Certified bond orders and charges of p-phenylenediamine in the Hubbard model

The molecule is C₆H₈N₂, with the SMILES Nc1ccc(N)cc1. Its eight heavy atoms, numbered in that order, have one π orbital each, and the eight bonds are 1–2–3–4–5–6, 7–8, 2–8 and 5–7. The Hamiltonian is H = −t Σ hᵢⱼ + Σ εᵢnᵢ + U Σ nᵢ↑nᵢ↓, where hᵢⱼ = Σσ (c†ᵢσ cⱼσ + h.c.) hops along a bond. Here t = 1 and U = 6, so energies are in units of t. The site energy εᵢ is −4.5 on nitrogens 1 and 6, and 0 elsewhere.

Consider the lowest state of this finite lattice model with 10 π electrons and total spin S = Sᶻ = 0, or the equal mixture if there are several. We bound its expectation values of 10 local operators X, such as h₃₄, n₁, n₃↑n₃↓ and S₃·S₄. A bond's order is ⟨hᵢⱼ⟩/2.

Bounds are rounded outwards (lower ones down, upper ones up, after a tiny safety margin that can shift even round values). Ratios and percentages come from the printed numbers.

The Hückel levels are −4.738, −4.728, −1.883, −1, −0.824, 1, 1.121 and 2.053, so 10 free electrons close a shell below a gap of 1.824. Atom by atom, the frontier orbitals are (0.15, −0.55, −0.30, 0.30, 0.55, −0.15, 0.30, −0.30) at −0.824 and (0, 0, 0.50, −0.50, 0, 0, 0.50, −0.50) at 1. A Lanczos vector of spin 0 over 3136 determinants shows that the lowest singlet has ⟨H⟩ ≤ −9.1012, against −8.3756 for the best determinant found, a correlation energy of 0.7256. So that singlet's ⟨X⟩ lies between the least and greatest values over all moments that obey its ceiling on ⟨H⟩, make ⟨A†B⟩ a positive semidefinite matrix, and have ⟨A†Z⟩ = 0 for Z = Σnᵢ − 10 and the total Sᶻ and S⁺. They are also invariant under spin rotations and the four permutations of the atoms that preserve H. A and B run over 1, cᵢσ, nᵢ, nᵢ↑nᵢ↓, cᵢ↑cᵢ↓ and the spins Sᵢ and the families below, together with adjoints, spin-rotated images and i ↔ j.

level | added | moments | ⟨H⟩ ≥ | room under the ceiling | room/correlation energy | seconds for all X
1 | nᵢ↓cᵢ↑ on the 8 atoms | 106 | −9.7569 | 0.6557 | 90% | 1.1
2 | Sᶻᵢcⱼ↑ + S⁻ᵢcⱼ↓ on the 8 bonds; Sᶻᵢcₖ↑ + S⁻ᵢcₖ↓ on the 10 pairs i, k two bonds apart | 348 | −9.2633 | 0.1621 | 22% | 5.1
3 | three-site density matrices, ρ ⪰ 0 on the 10 connected triples; Sᵢ×Sⱼ on the 8 bonds; c†c and cc on all 28 pairs (the D, Q and G conditions); nᵢcⱼ↑ on the 8 bonds | 891 | −9.1965 | 0.0953 | 13% | 34
4 | stationarity conditions, ⟨[H, A†B]⟩ = 0, true of any eigenstate, for A and B of the form cᵢ↑ or nᵢ↓cᵢ↑ | 895 | −9.1950 | 0.0938 | 13% | 33

Each end of each interval on ⟨X⟩ has its own verified certificate.

X | free electrons | level 1 | level 2 | level 3 | level 4 | symmetry-averaged trial state
h₁₂ | 0.349 | [−0.06, 0.99] | [0.19, 0.69] | [0.246, 0.627] | [0.396, 0.475] | 0.438
h₂₃ | 1.311 | [0.40, 1.24] | [0.61, 1.05] | [0.662, 0.991] | [0.741, 0.908] | 0.824
h₃₄ | 1.337 | [0.18, 1.52] | [0.54, 1.18] | [0.597, 1.089] | [0.705, 0.983] | 0.834
h₃₄ − h₁₂ | 0.988 | [−0.44, 1.22] | [0.02, 0.82] | [0.100, 0.710] | [0.270, 0.545] | 0.396
n₁ | 1.970 | [1.71, 2.01] | [1.860, 1.991] | [1.8866, 1.9841] | [1.9265, 1.9533] | 1.9481
n₃ | 1.030 | [0.92, 1.14] | [0.970, 1.066] | [0.9809, 1.0514] | [1.0067, 1.0261] | 1.0137
n₁↑n₁↓ | 0.971 | [0.71, 1.01] | [0.861, 0.991] | [0.8869, 0.9841] | [0.9268, 0.9535] | 0.9483
n₃↑n₃↓ | 0.265 | [0.015, 0.179] | [0.038, 0.124] | [0.0448, 0.1099] | [0.0641, 0.0896] | 0.0738
S₁·S₂ | −0.011 | [−0.36, 0.36] | [−0.066, 0.009] | [−0.0402, 0.0013] | [−0.0269, −0.0044] | −0.0113
S₃·S₄ | −0.168 | [−0.72, 0.72] | [−0.54, −0.19] | [−0.496, −0.257] | [−0.480, −0.263] | −0.385

Level 1 proves that the interaction lowers ⟨n₃↑n₃↓⟩. Level 2 proves that bond 3–4 has a higher order than 1–2 and that the interaction lowers ⟨S₃·S₄⟩. Level 4 proves that atom 3 has a negative π charge. Subtracting level 4's intervals of h₃₄ and h₁₂ would give [0.230, 0.587], 1.30 times as wide as bounding the difference itself. Stationarity narrows the intervals by 9% for S₃·S₄ up to 79% for h₁₂.

A worse trial state raises the ceiling. At level 3 the interval for h₁₂ then grows like this:

ceiling raised by | room | interval | width/√room
0 | 0.0953 | [0.246, 0.627] | 1.2
0.1 | 0.1953 | [0.159, 0.702] | 1.2
0.3 | 0.3953 | [0.034, 0.804] | 1.2
1 | 1.0953 | [−0.252, 1.018] | 1.2

From the first row to the third, the width goes as the room to the power 0.49, near the ½ expected if the least energy at fixed ⟨X⟩ is quadratic in ⟨X⟩.